Contact forces on a line: energy bounds for ABC with masses 1 : 2 : 4

Particles on a continuous line, at zero total momentum, have H = Σpᵢ²/2mᵢ − Σgᵢⱼ δ(xᵢ − xⱼ), with ħ = 1, masses m_A = 1, m_B = 2 and m_C = 4, and couplings g_AC = 2, g_BC = 2 and g_AB = 1, 2 or 5. Bound the bottom E of the spectrum of ABC, and test its stability.

Bounds given as decimals are rounded outwards (lower ones down, upper ones up), and decimal values of ε down. Percentages come from the printed numbers.

Pairs. If the kinetic energy is shared out as Σaᵢⱼpᵢⱼ², with pᵢⱼ conjugate to xᵢ − xⱼ, each attractive pair contributes at least −g²/4a. With μ the reduced mass, the naive a = 1/(4μ) drops the pairs' overall motion, and Hall and Post's a = (mᵢ + mⱼ)/(2μΣm) does not. Their optimized version also mixes spectators' momenta into each pᵢⱼ (particles are numbered alphabetically). Percentages are gaps to the best upper bound, relative to its size.
For g_AB = 1, the attractive pairs AB, AC and BC get a = (3/8, 5/16, 3/16) and E ≥ −2/3 − 16/5 − 16/3 = −46/5 (64%), or a = (9/28, 25/56, 9/28) and E ≥ −7/9 − 56/25 − 28/9 ≥ −6.129 (9.3%). With p₁₂ = (p₁ − p₂)/2 − (1/5)p₃, p₁₃ = (p₁ − p₃)/2 − (17/50)p₂ and p₂₃ = (p₂ − p₃)/2 − (5/26)p₁, the shares can be a = (0.25803, 0.46638, 0.33983), rounded down, and E ≥ −6.056 (8.0%).
For g_AB = 2, the attractive pairs AB, AC and BC get a = (3/8, 5/16, 3/16) and E ≥ −8/3 − 16/5 − 16/3 = −56/5 (51%), or a = (9/28, 25/56, 9/28) and E ≥ −28/9 − 56/25 − 28/9 ≥ −8.463 (14%). With p₁₂ = (p₁ − p₂)/2 − (1/6)p₃, p₁₃ = (p₁ − p₃)/2 − (1/4)p₂ and p₂₃ = (p₂ − p₃)/2 − (1/10)p₁, the shares can be a = (0.42187, 0.38888, 0.30381), rounded down, and E ≥ −8.234 (11%).
For g_AB = 5, the attractive pairs AB, AC and BC get a = (3/8, 5/16, 3/16) and E ≥ −50/3 − 16/5 − 16/3 = −126/5 (57%), or a = (9/28, 25/56, 9/28) and E ≥ −175/9 − 56/25 − 28/9 ≥ −24.80 (55%). With p₁₂ = (p₁ − p₂)/2 − (3/20)p₃, p₁₃ = (p₁ − p₃)/2 − (1/24)p₂ and p₂₃ = (p₂ − p₃)/2 + (1/9)p₁, the shares can be a = (0.6353, 0.2664, 0.2411), rounded down, and E ≥ −17.74 (11%).

Orderings. Cut space into the orderings of the particles, and split each contact's g into shares y and y′ for the two orderings that meet there. In one ordering, give the particles numbers u that step up by y from left to right. Completing the squares |∂ᵢΨ + 2mᵢuᵢΨ|², with Σmu shifted to 0, absorbs those shares and leaves the energy ε = −2[Σmu² − (Σmu)²/Σm], so E ≥ min ε. One choice is y = g/2. Another is Barta's, 2mᵢuᵢ = −∂ᵢ ln ψ for ψ = exp(−Σκᵢⱼ|xᵢ − xⱼ|) with κ = μg, and then ε is ψ's local energy. Mirror images are counted together.
For g_AB = 1, κ = 2/3 (AB), 8/5 (AC) and 8/3 (BC).
ordering | ε for y = g/2 | 2mu from ψ | its ε
ABC | −5 | −34/15, −2, 64/15 | −263/45
ACB | −40/7 | −34/15, −16/15, 10/3 | −247/45
BAC | −45/7 | −10/3, −14/15, 64/15 | −247/45
Halving is limited by BAC, where u = (0, 1/2, 3/2) and E ≥ −2[37/4 − (13/2)²/7] = −45/7 (15%). Barta's choice is limited by ABC, and gives E ≥ −263/45 (4.2%).
For g_AB = 2, κ = 4/3 (AB), 8/5 (AC) and 8/3 (BC).
ordering | ε for y = g/2 | 2mu from ψ | its ε
ABC | −52/7 | −44/15, −4/3, 64/15 | −316/45
ACB | −40/7 | −44/15, −16/15, 4 | −76/9
BAC | −76/7 | −4, −4/15, 64/15 | −284/45
Halving is limited by BAC, where u = (0, 1, 2) and E ≥ −2[17 − 9²/7] = −76/7 (47%). Barta's choice is limited by ACB, and gives E ≥ −76/9 (14%).
For g_AB = 5, κ = 10/3 (AB), 8/5 (AC) and 8/3 (BC).
ordering | ε for y = g/2 | 2mu from ψ | its ε
ABC | −139/7 | −74/15, 2/3, 64/15 | −131/9
ACB | −40/7 | −74/15, −16/15, 6 | −959/45
BAC | −229/7 | −6, 26/15, 64/15 | −115/9
Halving is limited by BAC, where u = (0, 5/2, 7/2) and E ≥ −2[221/4 − (33/2)²/7] = −229/7 (104%). Barta's choice is limited by ACB, and gives E ≥ −959/45 (33%).

Best shares. Maximizing min ε, with y + y′ ≥ g at each contact, is a convex problem, whose solution is rounded here. The last column compares its multipliers with the orderings' probabilities in the best one-term trial state shown below, each rounded so that they add up to 1. For g_AB = 1:
ordering | y | ε | probability
ABC | 0.614, 1.016 | −5.612 | 0.346 / 0.338
ACB | 1.001, 0.984 | −5.610 | 0.428 / 0.432
BAC | 0.386, 0.999 | −5.611 | 0.226 / 0.230
So E ≥ −5.612, and with six decimals in y, E ≥ −5.61046 (0.011%, 0.05 s).
For g_AB = 2:
ordering | y | ε | probability
ABC | 1.11, 0.927 | −7.411 | 0.349 / 0.354
ACB | 1.233, 1.073 | −7.408 | 0.411 / 0.389
BAC | 0.89, 0.767 | −7.401 | 0.240 / 0.257
So E ≥ −7.411, and with six decimals in y, E ≥ −7.407 (0.18%, 0.01 s).
For g_AB = 5:
ordering | y | ε | probability
ABC | 2.6, 0.58 | −16.19 | 0.371 / 0.388
ACB | 2.03, 1.42 | −16.12 | 0.350 / 0.306
BAC | 2.4, −0.03 | −16.14 | 0.279 / 0.306
So E ≥ −16.19, and with six decimals in y, E ≥ −16.15 (0.69%, 0.02 s).

Upper bounds. The state exp(−Σ c × gap between neighbours) is continuous if each rate c depends only on the two groups that the gap separates, and an ordering then has weight Π1/c, as does its mirror image.
For g_AB = 1, ψ has c = 34/15 (A|BC), 10/3 (B|AC) and 64/15 (C|AB), and the weighted mean of its ε gives E ≤ −5.609. A sum of six such terms gives −5.60986 (0.3 s).
For g_AB = 2, ψ has c = 44/15 (A|BC), 4 (B|AC) and 64/15 (C|AB), and the weighted mean of its ε gives E ≤ −332/45. Rates (2.9, 4, 4.4) give −7.386, and a sum of six such terms gives −7.394 (0.8 s).
For g_AB = 5, ψ has c = 74/15 (A|BC), 6 (B|AC) and 64/15 (C|AB), and the weighted mean of its ε gives E ≤ −15.87. Rates (4.8, 6.1, 4.8) give −15.97, and a sum of six such terms gives −16.04 (0.8 s).

Result. The same method bounds the fragments, whose energies are the break-up thresholds. For g_AB = 1, −5.61046 ≤ E ≤ −5.60986. The thresholds obey E(BC) ≥ −8/3, E(AC) ≥ −8/5 and E(AB) ≥ −1/3, so ABC is stable by at least 2.9. For g_AB = 2, −7.407 ≤ E ≤ −7.394. The thresholds obey E(BC) ≥ −8/3, E(AC) ≥ −8/5 and E(AB) ≥ −4/3, so ABC is stable by at least 4.7. For g_AB = 5, −16.15 ≤ E ≤ −16.04. The thresholds obey E(AB) ≥ −25/3, E(BC) ≥ −8/3 and E(AC) ≥ −8/5, so ABC is stable by at least 7.7.